Torsional levels of alpha-methylstyrene

Let φ be the C(also bonded to H and H)–C–C–C dihedral angle of alpha-methylstyrene (SMILES C=C(C)c1ccccc1). In cm⁻¹, on 2π-periodic functions,

H = −F d²/dφ² + V, F = 0.505, V = 222 − 197 cos 2φ + 174 cos 4φ + 25 cos 6φ + 13 cos 8φ.

V was fitted to MP2/def2-TZVP energies along a relaxed scan (rms error 4 cm⁻¹), and F to the inverse reduced moment of inertia; the rounded numbers define H. Let E₀ < E₁ < … be the levels whose states are even in φ and have period π. Bound the ground level E₀ and the spacings above it, and find what they prove about the shape of alpha-methylstyrene. All claims are about this model, not about experiment.

Bounds, including derived ones, the tabulated min U and any figure marked "at least" or "at most", are rounded outwards (lower ones down, upper ones up). Percentages come from the printed numbers.

Between 0° and 90°, V peaks at 0° (237.0) and 90° (581.0). The well at 33° has V = 0.300 and V″ = 3122.60, so its harmonic quantum is √(2·0.505·3122.60) = 56.159 and its harmonic ground level 28.380.

For any S(φ), Barta's inequality with exp S gives E₀ ≥ min U, where U = V − 0.505(S″ + S′²). A cosine series S makes U a polynomial in cos 2φ, whose minimum is checked by Sturm's theorem.

S = 5.43 cos 2φ − 3.2 cos 4φ gives U ≈ 150.85 − 115.83 cos 2φ + 177.92 cos 4φ − 45.20 cos 6φ + 54.37 cos 8φ, with the minima 21.52 at 31° and 21.93 at 52°.

S = 2.187 cos 2φ − 1.89 cos 4φ − 0.832 cos 6φ gives a U with the minima 25.94 at 28° and 25.95 at 40°.

S = 5.509 cos 2φ − 4.2247 cos 4φ + 0.086 cos 6φ − 0.322 cos 8φ gives a U with the minima 26.952 at 28°, 26.947 at 38° and 26.995 at 60°.

cosines in S | best min U found | distance to the upper bound 27.693426, relative to the zero-point energy 27.4 | time
1 | 0.2 | 100% | 60 ms
2 | 21.5 | 23% | 100 ms
3 | 25.9 | 6.5% | 100 ms
4 | 26.94 | 2.7% | 200 ms
6 | 27.53 | 0.60% | 300 ms
8 | 27.649 | 0.16% | 500 ms
12 | 27.6876 | 0.021% | 1.0 s

Excited levels need another argument. Keep cos mφ for even m ≤ M. Within the omitted waves H ≥ 0.505m², and only the first 4 of them couple back, so a finite matrix bounds every level from below. That floor passes E₁ only from m ≈ √(81.06/0.505) = 12.7. The upper ends are Ritz values, and the results after this table use M = 42. Rows that would repeat the one above are left out.

M | E₀ | E₁ | time
6 | [−40, 43] | [5, 185] | 4 ms
12 | [17, 29] | [25, 97] | 6 ms
18 | [27.64, 27.76] | [77.6, 82.0] | 9 ms
24 | [27.6927, 27.6948] | [81.041, 81.071] | 9 ms
30 | [27.693422, 27.693436] | [81.05667, 81.05679] | 10 ms
36 | [27.693425, 27.693426] | [81.056712, 81.056713] | 20 ms

In this table Barta's bound with 4 cosines is passed at M = 18. The lowest harmonic level, 28.380, is too high by at least 0.68.

With E₁ in [81.056712, 81.056713], the spacing E₁ − E₀ is 53.363 to 53.364. The same truncation works in the other sectors, where the bounds are subtracted before rounding. Among sin mφ with even m, the lowest level is 4.6410×10⁻⁵ to 4.6412×10⁻⁵ above E₀. Among cos mφ with odd m, the lowest level is at most 4×10⁻¹⁰ above E₀. Among sin mφ with odd m, the lowest level is 4.6410×10⁻⁵ to 4.6412×10⁻⁵ above E₀. E₀ is about 209.3 below the lowest peak, at 0°.

Gaps and ratios use the printed bounds unless stated. Intermediate decimals and uncertified values are each rounded from full precision, but the harmonic levels use the printed ones.